Boundary terms in a cluster bound for the spinless t–V model on the pyrochlore lattice at n = 1/2

Spinless fermions move on an infinite three-dimensional lattice with sites A, B, C and D in each cell. Each cell's bonds, with the far end's cell offset in brackets, are A–B, A–C, A–D, B–C, B–D, C–D, B–A(1,0,0), C–A(0,1,0), D–A(0,0,1), B–D(1,0,−1), B–C(1,−1,0), C–D(0,1,−1). Each site has six bonds.

  H = Σ_bonds [−t T_ij + V q_i q_j],

with T_ij = c†_i c_j + h.c. and q_i = n_i − ½. Here t = 1 and V = 2. There are n = 1/2 fermions per site, or 2 per cell, and e is the ground-state energy per site.

Take the cluster A010 B010 C010 D010 A011 C100 A110, with sites numbered 1 to 7 in that order. Sites are named by position, so B100 is site B of cell (1,0,0). Which equalities between the means of equivalent operators raise its lower bound on e most, starting from equal weights?

Bounds are rounded outwards (lower ones down, upper ones up). Gaps and percentages come from the printed numbers.

Averaging a ground state over the lattice's symmetries keeps its energy and gives equivalent terms equal means. All sites are equivalent. So if a cluster operator h has the same total coefficient, for each type of term, as one cell of H − μ Σ q_i, then 4e = ⟨h⟩, which is at least the lowest level λ of h over all sectors of particle number. Each bound has its own best μ, and a cluster's means refer to a mixture of the lowest states of h with the right density. The cluster has the bonds 12 13 14 23 24 26 27 34 45 67. Equal weights give
  h = −1.2(T_12 + T_13 + T_14 + T_23 + T_24 + T_26 + T_27 + T_34 + T_45 + T_67) + 2.4(q_1 q_2 + q_1 q_3 + q_1 q_4 + q_2 q_3 + q_2 q_4 + q_2 q_6 + q_2 q_7 + q_3 q_4 + q_4 q_5 + q_6 q_7) − μ[(4/7)(q_1 + q_2 + q_3 + q_4 + q_5 + q_6 + q_7)],
and e ≥ −1.8003 at μ ≈ 1.77. The largest sector has 35 states. Some of the means that should agree are (uncertified)
  T_12 0.458, T_13 0.208, T_14 0.303, T_23 0.458, T_24 0.245, T_26 0.439, T_27 0.439, T_34 0.303, T_45 0.770, T_67 0.842;
  q_1 q_2 −0.077, q_1 q_3 −0.027, q_1 q_4 −0.066, q_2 q_3 −0.077, q_2 q_4 −0.006, q_2 q_6 −0.039, q_2 q_7 −0.039, q_3 q_4 −0.066, q_4 q_5 −0.197, q_6 q_7 −0.171;
  q_1 0.104, q_2 −0.154, q_3 0.104, q_4 −0.101, q_5 0.205, q_6 −0.079, q_7 −0.079.

Upper bounds come from trial states. Uncorrelated sites, filled at random, have energy 0. A Hartree–Fock state with about equal densities on all sites gives e ≤ −1.1655. Separate rods holding 37/48 of the bonds, in matrix-product states of bond dimension 50, give e ≤ −1.0524. A gap is the distance from a lower bound to −1.1655, relative to the energy 1.1655 gained over the uncorrelated sites.

If operators F and G are equivalent in the lattice, a multiple of F − G may be added to h, and the best one forces ⟨F⟩ = ⟨G⟩. For the five types of operator whose means disagree most, among simple ones on up to three orbitals, imposing just the most violated relation gives
  T_67 − T_13, with mean 0.634: e ≥ −1.7720;
  q_5 − q_2, with mean 0.359: e ≥ −1.7507;
  q_3 T_14 − q_2 T_67, with mean 0.274: e ≥ −1.7790;
  q_5 T_34 − q_2 T_45, with mean 0.270: e ≥ −1.7662;
  q_2 q_4 − q_4 q_5, with mean 0.191: e ≥ −1.7214.
Each step below makes such trials and keeps the best, reoptimizing all coefficients. An arrow is a translation, and ~ another symmetry.
step | F | G | their sites | ⟨F⟩, ⟨G⟩ before | both after | lower bound | its rise as a share of the starting gap
1 | q_2 q_4 | q_4 q_5 | B010 D010 ~ D010 A011 | −0.006, −0.197 | −0.114 | −1.7214 | 12%
2 | T_67 | T_14 | C100 A110 ~ A010 D010 | 0.857, 0.177 | 0.602 | −1.6764 | 7.1%
3 | q_5 | q_1 | A011 → A010 | 0.287, −0.159 | 0.004 | −1.6274 | 7.7%
4 | q_5 T_34 | q_2 T_45 | A011 C010 D010 ~ B010 D010 A011 | 0.140, −0.100 | −0.028 | −1.6060 | 3.4%
5 | T_45 | T_12 | D010 A011 ~ A010 B010 | 0.600, 0.171 | 0.400 | −1.5778 | 4.4%
6 | q_3 T_14 | q_2 T_67 | C010 A010 D010 ~ B010 C100 A110 | 0.210, −0.230 | −0.124 | −1.5479 | 4.7%
7 | T_12 | T_23 | A010 B010 ~ B010 C010 | 0.530, 0.099 | 0.424 | −1.5332 | 2.3%
8 | T_14 | T_24 | A010 D010 ~ B010 D010 | 0.564, 0.048 | 0.356 | −1.5159 | 2.7%
9 | q_1 | q_3 | A010 ~ C010 | 0.119, −0.194 | −0.058 | −1.4995 | 2.6%

At step 3 the largest mismatch, 0.516 between T_14 and T_34, would have gained 0.0201, against 0.0490 for the one kept. Steps 4 and 6 bring in operators that h did not contain. Rounded to three decimals, the final certificate, at μ = 1.229, adds to h
  2.261(q_2 q_4 − q_4 q_5) + 0.74(T_67 − T_14) + 0.706(q_5 − q_1) + 0.098(q_5 T_34 − q_2 T_45) + 1.13(T_45 − T_12) + 1.081(q_3 T_14 − q_2 T_67) + 0.44(T_12 − T_23) + 0.39(T_14 − T_24) + 0.381(q_1 − q_3).
With 0, 1, 2, … fermions the lowest levels are about 8.46, −2.61, −5.998, −5.998, −5.998, −5.91, −4.51, 3.54. The proved minimum gives e ≥ −5.9978/4 ≥ −1.4995.

Optimizing the weights of H's terms imposes 24 relations and gives −1.4410. Whole families add to that:
family | more relations | lower bound | share of that gap closed
+ q_k q_i q_j | 24 | −1.4209 | 7.3%
+ T_ij | 7 | −1.4398 | 0.4%
+ q_i q_j | 7 | −1.4407 | 0.1%
+ the families on up to two orbitals together | 14 | −1.4395 | 0.5%
+ the families on up to three orbitals together | 117 | −1.3670 | 27%
The single families' largest mismatches at the optimized weights are q_2 q_4 q_5 0.009 against q_3 q_4 q_5 −0.005; T_25 0.00008 against T_35 −0.166; q_2 q_5 0.092 against q_3 q_5 −0.027.
The last row includes 79 relations from families that were not tried alone. The last row took 0.9 s from a warm start, and the nine chosen relations reach 69% of its gain over their starting point.

The gap 0.2015 of the best bound splits among the terms of H by the difference of their uncertified means:
term | coefficient per site | mean in the bound | in the best trial state | part of the gap
T_ij | −3 | 0.3237 | 0.3331 | −0.028
q_i q_j | 6 | −0.0660 | −0.0277 | 0.230

Result: −1.3670 ≤ e ≤ −1.1655, a gap of 17%. The lower bound comes from adding the families on up to three orbitals together, by a separate certificate that is not shown.